One electron in B₂He₂¹³⁺, with neighbouring nuclei 0.5 bohr apart

Nuclei of charges 2, 5, 5 and 2 are fixed in that order on a line, 0.5 bohr apart. In atomic units and in the continuum, an electron has h = −∇²/2 − Σ Zₖ/rₖ. Bound its lowest level E.

Final and intermediate bounds are rounded outwards (lower ones down, upper ones up), with their coefficients and those of P rounded in the safe direction. Gaps come from the printed bounds.

1. The united atom. With kinetic shares 1/7, 5/14, 5/14, 1/7, h is an average of atoms of charge 14, so E ≥ −14²/2 = −98.

2. One function on each nucleus. With K = (κ² − ∇²)/2, each 1/rₖ is K/κ on e^(−κrₖ) and at most K/(2κ) on its K-orthogonal complement (Coulomb Sturmians). In K's inner product their normalized overlap is S = (1 + κd)e^(−κd) at distance d. So h's nth level is at least −κ²/2 if Σ Zₖ + λₙ ≤ 2κ, where λₙ is the nth largest eigenvalue of SₖₗZₗ.
At κ = 9.63, S is at most 0.0472 (d = 0.5), 0.0007 (d = 1) and 0.0001 (d = 1.5), and λ₁ is at most the largest row sum with the weights 0.074, 1, 1, 0.074:
nuclei 1 and 4: 2 + (5·0.0472 + 5·0.0007 + 0.148·0.0001)/0.074 ≤ 5.237
nuclei 2 and 3: 5 + 5.148·0.0472 + 0.148·0.0007 ≤ 5.244
As 14 + 5.244 ≤ 2·9.63, E ≥ −9.63²/2 ≥ −46.37.

3. Sharing between pairs of nuclei. Take a charge 2 from each end of 1–3, 2–4 and a charge 3 from each end of 2–3, and share the kinetic energy in proportion to charge. That makes h an average of diatomics h′ with charges 7 and 7. Let R be a diatomic's length, and r₁ and r₂ the distances to its ends. Put ξ = (r₁ + r₂)/R, η = (r₂ − r₁)/R, x = η² and ψ = (ξ + c)^σ·e^(−pξ)P(x), with σ = 14R/(2p) − 1. Then h′ψ/ψ + 2p²/R² = (GP/P − f)/(2r₁r₂), where y = 1/(ξ + c),
f = σ[2pc + σ + 1 − 2(p(c² − 1) + cσ)y + (σ − 1)(c² − 1)y²] and GP = (1 − x)(p²P − 2P′ − 4xP″) + 4xP′.
By Barta's inequality, P > 0 and GP ≥ P·max f prove that h′ is at least −2p²/R². P comes from the power series, and a polynomial is nonnegative on [0, 1] if its coefficients' running sums are.
R = 1, p = 4: σ = 14/8 − 1 = 0.75, and c = 0.9 gives f ≤ 6.713 + 0.128y + 0.036y² ≤ 6.791 for 0 < y ≤ 1/1.9. P = 1 + 4.6x + 4.49x² + 1.92x³ + 0.47x⁴ has GP − 6.791P = 0.009 + 0.0814x − 0.05159x² + 0.16128x³ + 7.44823x⁴ − 7.52x⁵, with running sums 0.009, 0.0904, 0.03881, 0.20009, 7.64832, 0.12832. So h′ ≥ −2·4²/1² ≥ −32.
R = 0.5, p = 2.28: σ = 7/4.56 − 1 ≈ 0.53509, and c = 0.89 gives f ≤ 2.994 − 0.002y + 0.052y² ≤ 3.008 for 0 < y ≤ 1/1.89. P = 1 + 1.095x + 0.314x² + 0.042x³ has GP − 3.008P = 0.0004 + 0.002088x + 0.0155376x² + 0.2236992x³ − 0.2183328x⁴, with running sums 0.0004, 0.002488, 0.0180256, 0.2417248, 0.023392. So h′ ≥ −2·2.28²/0.5² ≥ −41.59.
Hence E ≥ −(4/7)·32 − (3/7)·41.59 = −36.11.

4. A ball around each nucleus. For any vector field F, −∇² ≥ div F − F². Take F outward, of size Z(1 − x²) with x = r/a, in disjoint balls of radius a, and zero outside. In a ball that leaves the potential −W, with W ≤ Z²(1 − x²)²/2 + 2Zx/a + Σ Zₖ/(dₖ − ax), summed over the other nuclei at distances dₖ. That sum is convex, so it lies below its chord. The resulting quartic is convex for x ≥ 0.6, and below that x² − x⁴/2 ≥ 0.82x². Outside the balls the attraction is harmonic, so it peaks on a surface, where it's below W. Hence E ≥ −max W.
Nuclei 1 and 4, a = 0.25: the chord runs from 5/0.5 + 5 + 2/1.5 ≤ 16.34 to 5/0.25 + 5/0.75 + 2/1.25 ≤ 28.27, so
W ≤ 18.34 + 27.93x − 4x² + 2x⁴ ≤ max(18.34 + 0.6·27.93 − 0.36·3.28, 44.27) = 44.27.
Nuclei 2 and 3, a = 0.25: the chord runs from 7/0.5 + 2 = 16 to 7/0.25 + 2/0.75 ≤ 30.67, so
W ≤ 28.5 + 54.67x − 25x² + 25x⁴/2 ≤ max(28.5 + 0.6·54.67 − 0.36·20.5, 70.67) = 70.67.
So E ≥ −70.67.

5. A trial state. Put e^(−s) at nucleus 2, with s = 5.2r. Its kinetic energy is (1/2)·5.2², and its potential is 5.2·v(s), with v = 1/s − (1/s + 1)e^(−2s).
Charge 5 at the centre: v = 1.
Charge 7 at distance 0.5: s = 2.6 and v ≥ 0.37697.
Charge 2 at distance 1: s = 5.2 and v ≥ 0.19227.
So E ≤ (1/2)·5.2² − 5.2·(5 + 7·0.37697 + 2·0.19227) ≤ −28.20.

Result: −36.11 ≤ E ≤ −28.20. Relative to the trial state's total binding, 28.20, the gaps are 248% (united atom), 64.4% (Sturmians), 28.0% (pairs of nuclei) and 151% (balls). A Gaussian basis gives −30.55 (uncertified), 5.56 above the lower bound and 2.35 below the upper. The nuclei repel by 45/0.5 + 20 + 4/1.5 ≥ 112.66, so the total is at least 76.55, above the −25/2 of separated nuclei.

Second case. Nuclei of charges 2, 5, 5 and 2 are fixed in that order on a line, 0.8 bohr apart.

1. The united atom. As in the last case.

2. One function on each nucleus.
At κ = 9.52, S is at most 0.0043 (d = 0.8), 0.0001 (d = 1.6) and 0.0001 (d = 2.4), and λ₁ is at most the largest row sum with the weights 0.01, 1, 1, 0.01:
nuclei 1 and 4: 2 + (5·0.0043 + 5·0.0001 + 0.02·0.0001)/0.01 ≤ 4.201
nuclei 2 and 3: 5 + 5.02·0.0043 + 0.02·0.0001 ≤ 5.022
As 14 + 5.022 ≤ 2·9.52, E ≥ −9.52²/2 ≥ −45.32.

3. A ball around each nucleus.
Nuclei 1 and 4, a = 0.4: the chord runs from 5/0.8 + 5/1.6 + 2/2.4 ≤ 10.21 to 5/0.4 + 5/1.2 + 2/2 ≤ 17.67, so
W ≤ 12.21 + 17.46x − 4x² + 2x⁴ ≤ max(12.21 + 0.6·17.46 − 0.36·3.28, 27.67) = 27.67.
Nuclei 2 and 3, a = 0.4: the chord runs from 7/0.8 + 2/1.6 = 10 to 7/0.4 + 2/1.2 ≤ 19.17, so
W ≤ 22.5 + 34.17x − 25x² + 25x⁴/2 ≤ max(22.5 + 0.6·34.17 − 0.36·20.5, 44.17) = 44.17.
So E ≥ −44.17.

4. A trial state. Put e^(−s) at nucleus 2, with s = 5r. Its kinetic energy is (1/2)·5², and its potential is 5·v(s), with v = 1/s − (1/s + 1)e^(−2s).
Charge 5 at the centre: v = 1.
Charge 7 at distance 0.8: s = 4 and v ≥ 0.24958.
Charge 2 at distance 1.6: s = 8 and v ≥ 0.12499.
So E ≤ (1/2)·5² − 5·(5 + 7·0.24958 + 2·0.12499) ≤ −22.48.

Result: −44.17 ≤ E ≤ −22.48. Relative to the trial state's total binding, 22.48, the gaps are 336% (united atom), 102% (Sturmians) and 96.5% (balls). A Gaussian basis gives −23.53 (uncertified). The nuclei repel by 45/0.8 + 20/1.6 + 4/2.4 ≥ 70.41, so the total is at least 26.24, above the −25/2 of separated nuclei.

Third case. Nuclei of charges 2, 5, 5 and 2 are fixed in that order on a line, 2 bohr apart.

1. The united atom. As in the last case.

2. A ball around each nucleus.
Nuclei 1 and 4, a = 1: the chord runs from 5/2 + 5/4 + 2/6 ≤ 4.084 to 5 + 5/3 + 2/5 ≤ 7.067, so
W ≤ 6.084 + 6.983x − 4x² + 2x⁴ ≤ max(6.084 + 0.6·6.983 − 0.36·3.28, 11.067) ≤ 11.07.
Nuclei 2 and 3, a = 1: the chord runs from 7/2 + 2/4 = 4 to 7 + 2/3 ≤ 7.667, so
W ≤ 16.5 + 13.67x − 25x² + 25x⁴/2 ≤ max(16.5 + 13.67²/(4·20.5), 17.67) ≤ 18.78.
So E ≥ −18.78.

3. A trial state. Put e^(−s) at nucleus 2, with s = 5r. Its kinetic energy is (1/2)·5², and its potential is 5·v(s), with v = 1/s − (1/s + 1)e^(−2s).
Charge 5 at the centre: v = 1.
Charge 7 at distance 2: s = 10 and v ≥ 0.099999.
Charge 2 at distance 4: s = 20 and v ≥ 0.049999.
So E ≤ (1/2)·5² − 5·(5 + 7·0.099999 + 2·0.049999) ≤ −16.49.

Result: −18.78 ≤ E ≤ −16.49. Relative to the trial state's total binding, 16.49, the gaps are 494% (united atom) and 13.9% (balls). The nuclei repel by 45/2 + 20/4 + 4/6 ≥ 28.16, so the total is at least 9.38, above the −25/2 of separated nuclei.